Certifying the spin gap of a seven-site cluster with 10 bonds in the Hubbard model

The seven sites have one orbital each, and the 10 bonds are 1–2–3–4, 5–6–7, 1–3, 1–4, 2–4, 2–5 and 3–5. The Hamiltonian is H = −t Σ hᵢⱼ + U Σ nᵢ↑nᵢ↓, where hᵢⱼ = Σσ (c†ᵢσ cⱼσ + h.c.) hops along a bond. Here t = 1 and U = 6, so energies are in units of t.

For eight electrons in this finite lattice model, E(S) is the lowest energy with total spin S. Which spin lies lowest, and by how much?

Bounds are rounded outwards (lower ones down, upper ones up). Gaps and ratios come from the rounded numbers.

The one-electron levels are −3.357, −1.370, −0.223, 1 (three times) and 1.950, so eight free electrons leave an open shell, with two in the three orbitals at 1. That level is spanned by |2⟩ − |3⟩, |1⟩ − |4⟩ and |1⟩ − |2⟩ + |6⟩ − |7⟩.

S | multiplets | free electrons | E(S) ≤ (numerical eigenvector)
0 | 490 | −7.90 | 1.418
1 | 588 | −7.90 | 1.318
2 | 140 | −6.68 | 1.624
3 | 7 | −3.36 | 2.643

The trial states suggest Δ = E(0) − E(1) ≈ 0.100, but a positive lower bound on Δ needs a lower bound on E(0) above 1.318. We minimize ⟨H⟩ over moments for which ⟨A†B⟩ is a positive semidefinite matrix, and verify the dual solution in interval arithmetic. The sector enters as ⟨A†Z⟩ = 0 for Z = Σnᵢ − 8 and the total Sᶻ − S and S⁺, which annihilate a multiplet's top state. Moments are averaged over the four permutations of the sites that preserve H. Rung 0 draws A and B from 1, cᵢσ, nᵢ, nᵢ↑nᵢ↓, cᵢ↑cᵢ↓ and the spins Sᵢ, and each later rung adds a family, all together with adjoints, spin-rotated images and i ↔ j.

rung | added | moments | seconds | E(0) ≥ | E(1) ≥ | Δ ≥ | Δ ≤
0 | – | 92 and 165 | 0.07 | −1.901 | −1.901 | −3.219 | 3.319
1 | nᵢ↓cᵢ↑ on the 7 sites | 126 and 233 | 0.08 | 0.011 | 0.285 | −1.307 | 1.133
2 | Sᶻᵢcⱼ↑ + S⁻ᵢcⱼ↓ on the 10 bonds | 250 and 502 | 0.2 | 1.015 | 1.036 | −0.303 | 0.382
3 | Sᶻᵢcₖ↑ + S⁻ᵢcₖ↓ on the 5 pairs i, k two bonds apart | 351 and 745 | 0.5 | 1.113 | 1.098 | −0.205 | 0.320
4 | S⁺ᵢcⱼ↓ on the 10 bonds | 365 and 1136 | 1.8 | 1.116 | 1.168 | −0.202 | 0.250
5 | nᵢcⱼ↑ on the 10 bonds | 563 and 1649 | 3.8 | 1.209 | 1.231 | −0.109 | 0.187
6 | Sᵢ×Sⱼ on the 10 bonds | 577 and 1683 | 3.8 | 1.209 | 1.231 | −0.109 | 0.187
7 | c†ᵢσ cⱼσ′ and cᵢσ cⱼσ′ on the 10 bonds | 673 and 1921 | 6.1 | 1.213 | 1.234 | −0.105 | 0.184

No rung proves Δ > 0: the last leaves 0.205 between the bounds on E(0), which is 2.1 times the expected gap. Here the sectors are small enough for verified Cholesky factorizations of H − E. With the numerical eigenvectors they give 1.4175 ≤ E(0) ≤ 1.4176 and 1.3177 ≤ E(1) ≤ 1.3178, so 0.0997 ≤ Δ ≤ 0.0999. They also give E(S) ≥ 1.6233 for every remaining spin, so the ground state is a triplet. The differences of each rung's two lower bounds, −0.274, −0.021, 0.015, −0.052, −0.022, −0.022 and −0.021 from rung 1 on, are only estimates, and rungs 1, 2, 4, 5, 6 and 7 have the sign opposite to the trial states'.

Fixing Sᶻ = 0 alone could never prove this order, since the triplet has such a component too. At rung 7 the bound with no condition on the spin is 1.121, against 1.213 for S = 0.

Some uncertified moments at rung 7, beside the symmetry-averaged trial states', are:

moment | S = 0, optimum | S = 0, trial | S = 1, optimum | S = 1, trial
⟨Sᶻ₁⟩ | 0.000 | 0.000 | 0.258 | 0.279
⟨Sᶻ₂⟩ | 0.000 | 0.000 | 0.283 | 0.304
⟨Sᶻ₅⟩ | 0.000 | 0.000 | −0.093 | −0.136
⟨Sᶻ₆⟩ | 0.000 | 0.000 | 0.073 | 0.074
⟨Sᶻ₇⟩ | 0.000 | 0.000 | −0.063 | −0.103
⟨h₁₂⟩ | 0.503 | 0.544 | 0.519 | 0.530
⟨h₁₄⟩ | 0.473 | 0.281 | 0.432 | 0.424
⟨h₂₃⟩ | 0.330 | 0.260 | 0.346 | 0.352
⟨h₂₅⟩ | 0.715 | 0.766 | 0.672 | 0.669
⟨h₅₆⟩ | 0.864 | 0.757 | 0.811 | 0.698
⟨h₆₇⟩ | 0.985 | 1.074 | 0.969 | 1.014
electrons per orbital at −1.370 | 1.787 | 1.753 | 1.730 | 1.694
electrons per orbital at −0.223 | 1.591 | 1.730 | 1.487 | 1.523
electrons per orbital at 1.000 | 0.815 | 0.805 | 0.844 | 0.842
electrons per orbital at 1.950 | 0.297 | 0.253 | 0.329 | 0.331

For other values of U the first rungs give these lower bounds on Δ.

U | E(1) ≤ | E(0) ≤ | difference | rung 1 | rung 2 | rung 3 | rung 4 | rung 5 | rung 6 | rung 7
−8 | −29.240 | −34.697 | −5.457 | −6.338 | −6.066 | −6.056 | −5.682 | −5.610 | −5.610 | −5.610
−2 | −12.701 | −13.767 | −1.066 | −1.570 | −1.346 | −1.325 | −1.215 | −1.155 | −1.155 | −1.148
1 | −5.956 | −5.963 | −0.007 | −0.374 | −0.073 | −0.056 | −0.055 | −0.033 | −0.033 | −0.026
2 | −4.219 | −4.229 | −0.010 | −0.655 | −0.152 | −0.109 | −0.109 | −0.074 | −0.074 | −0.068
4 | −1.239 | −1.212 | 0.027 | −1.064 | −0.262 | −0.187 | −0.187 | −0.116 | −0.116 | −0.110
8 | 3.653 | 3.826 | 0.173 | −1.448 | −0.311 | −0.195 | −0.192 | −0.093 | −0.093 | −0.090
16 | 12.213 | 12.526 | 0.313 | −1.656 | −0.316 | −0.190 | −0.181 | −0.069 | −0.069 | −0.067